Pairing of 46 active electrons in levels of a periodic 6×6 tight-binding lattice: quasi-spin bounds

The model keeps six levels at ε = 0, 1, 2, 3, 4, 5 (in model units), with room for Ω = 1, 4, 4, 4, 10, 4 time-reversed pairs. All 46 electrons are paired (seniority 0). With p_j pairs in level j, and S₊ = Σ S_j₊ creating a pair in any state,
H = 2 p₂ + 4 p₃ + 6 p₄ + 8 p₅ + 10 p₆ − G S₊S₋, G = 0.5.
Bound the lowest energy E in this sector.

Bounds are rounded outwards (lower ones down, upper ones up), and the terms that go into them to the safe side. Gaps come from the printed numbers, unless stated otherwise.

The levels are quasi-spins 1/2, 2, 2, 2, 5, 2, with S_j₊S_j₋ = p_j(Ω_j − p_j + 1). The Fermi sea p = (1, 4, 4, 4, 10, 0) gives E ≤ 128 − 0.5·(1·1 + 4·1 + 4·1 + 4·1 + 10·1) = 116.5. The total quasi-spin is ≤ 27/2, so its Casimir gives S₊S₋ ≤ 23·5 = 115 and E ≥ 128 − 0.5·115 = 70.5. The state φ that attains 115 fills each level to 23/27, and has energy (23/27)·168 − 57.5 ≤ 85.7.

Hole pairs as bosons. The full levels have Σ 2ε_jΩ_j = 168, and S₊S₋ = S₋S₊ + 19. Since Ω_j − p_j ≥ S_j₋S_j₊/Ω_j, Cauchy–Schwarz shows that each of the 4 missing pairs takes away at most z, for any z > 10 with G Σ Ω_j/(z − 2ε_j) ≤ 1. At z = 20.27 that sum is 0.5·(1/20.27 + 4/18.27 + 4/16.27 + 4/14.27 + 10/12.27 + 4/10.27) < 1, so E ≥ 168 − 9.5 − 4·20.27 ≥ 77.4.

Cauchy–Schwarz. Here the hole ordering S₊S₋ = S₋S₊ + 19 does better. With weights w = 0.0265, 0.1185, 0.1344, 0.1553, 0.3679, 0.1974 of sum 1, S₋S₊ ≤ Σ S_j₋S_j₊/w_j, so H ≥ Σ f_j(p_j) − 9.5 with convex f_j:
f₁ = −(0.5/0.0265)(p + 1)(1 − p), increments 18.9
f₂ = 2 p − (0.5/0.1185)(p + 1)(4 − p), increments −6.4, 2.0, 10.4, 18.9
f₃ = 4 p − (0.5/0.1344)(p + 1)(4 − p), increments −3.4, 4.0, 11.4, 18.9
f₄ = 6 p − (0.5/0.1553)(p + 1)(4 − p), increments −0.4, 6.0, 12.4, 18.9
f₅ = 8 p − (0.5/0.3679)(p + 1)(10 − p), increments −2.9, −0.2, 2.6, 5.3, …, 21.6
f₆ = 10 p − (0.5/0.1974)(p + 1)(4 − p), increments 4.9, 10.0, 15.1, 20.1
The 23 smallest increments end at 18.9 (next: 18.9) and give p = (1, 4, 3, 3, 9, 3), so E ≥ 0 + 8 − 2.89 + 5.12 + 58.4 + 19.86 − 9.5 ≥ 78.99.

Two-level pieces. Write H as a sum of five pieces, each with one step of the spectrum and a share of G, so that E is at least the sum of their minima. With q pairs above level k, a piece is tridiagonal in q, for two quasi-spins that Perron–Frobenius makes maximal.
k | piece | quasi-spins | q | lowest ≥
1 | 2 q − 0.005 S₊S₋ | 1/2, 13 | 22 to 23 | 43.44
2 | 2 q − 0.08 S₊S₋ | 5/2, 11 | 18 to 22 | 27.63
3 | 2 q − 0.125 S₊S₋ | 9/2, 9 | 14 to 18 | 15.51
4 | 2 q − 0.145 S₊S₋ | 13/2, 7 | 10 to 14 | 6.31
5 | 2 q − 0.145 S₊S₋ | 23/2, 2 | 0 to 4 | −10.46
Piece 1 has diagonal (43.445, 45.54) and off-diagonal −0.005·(√92). Shifted by −43.44, its pivots are 0.00500, 1.6 > 0.
Piece 2 has diagonal (28.4, 31.28, 34.48, 38, 41.84) and off-diagonal −0.08·(√380, √480, √378, √176). Shifted by −27.63, its pivots are 0.770, 0.492, 0.600, 6.34, 14 > 0.
Piece 3 has diagonal (18.125, 20.5, 23.375, 26.75, 30.625) and off-diagonal −0.125·(√540, √768, √714, √432). Shifted by −15.51, its pivots are 2.62, 1.76, 1.06, 0.716, 5.7 > 0.
Summing all five, E ≥ 82.43.

Barta. No off-diagonal element of H is positive, so E is at least the least local energy Hψ/ψ of any ψ > 0. With the amplitude Π x_j^p_j on each placement of the 23 pairs, Hψ/ψ = Σ 2ε_j p_j − G[23 + (Σ p_j/x_j)(Σ (Ω_j − p_j) x_j)]. For x = 1, 0.9006, 0.8019, 0.7033, 0.6047, 0.5061, the five lowest of the 105 fillings p and the highest are
(1, 0, 4, 4, 10, 4): 160 − 0.5·(23 + 36.1164·3.6024) ≥ 83.447
(1, 4, 4, 4, 10, 0): 128 − 0.5·(23 + 32.6543·2.0244) ≥ 83.447
(0, 1, 4, 4, 10, 4): 162 − 0.5·(23 + 36.2267·3.7018) ≥ 83.448
(1, 4, 4, 4, 6, 4): 136 − 0.5·(23 + 33.943·2.4188) ≥ 83.449
(1, 4, 4, 0, 10, 4): 144 − 0.5·(23 + 34.8704·2.8132) ≥ 83.451
(0, 3, 4, 4, 10, 2): 146 − 0.5·(23 + 34.4957·2.9128) ≥ 84.260
So E ≥ 83.447.

The projected BCS state (S₁₊ + 0.9 S₂₊ + 0.79 S₃₊ + 0.69 S₄₊ + 0.59 S₅₊ + 0.5 S₆₊)²³|0⟩/23! has a squared norm of about 0.000201, the t²³ coefficient of (1 + t) (1 + 0.81 t)⁴ (1 + 0.6241 t)⁴ (1 + 0.4761 t)⁴ (1 + 0.3481 t)¹⁰ (1 + 0.25 t)⁴. It has ⟨p⟩ ≈ 0.933, 3.68, 3.59, 3.47, 8.26, 3.08 and, from unrounded values, Σ 2ε_j⟨p_j⟩ ≤ 139.3516 and ⟨S₊S₋⟩ ≥ 111.3797, so E ≤ 139.3516 − 0.5·111.3797 ≤ 83.662. Barta's least and greatest local energies Hψ/ψ for a converged ψ > 0 (105 components, 20 ms) give 83.660 ≤ E ≤ 83.661, with ⟨p⟩ ≈ 0.933, 3.67, 3.59, 3.47, 8.27, 3.08. That upper bound is a gain of 32.839 on the sea, of which this projected state misses 0.0030%.

The column G = 0.5 gives the gap from each lower bound above to 83.661, as a share of that gain. The other two use their own gains, and retuned, unrounded bounds.
method | G = 0.125 | G = 0.5 | G = 2 | time
Casimir | 360% | 40% | 8.6% | <1 ms
bosons | 85% | 19% | 5.5% | 0.2 s
Cauchy–Schwarz | 28% | 14% | 12% | 0.1 s
two-level pieces | 67% | 3.7% | 0.23% | 0.1 s
Barta | 25% | 0.65% | 0.037% | 40 ms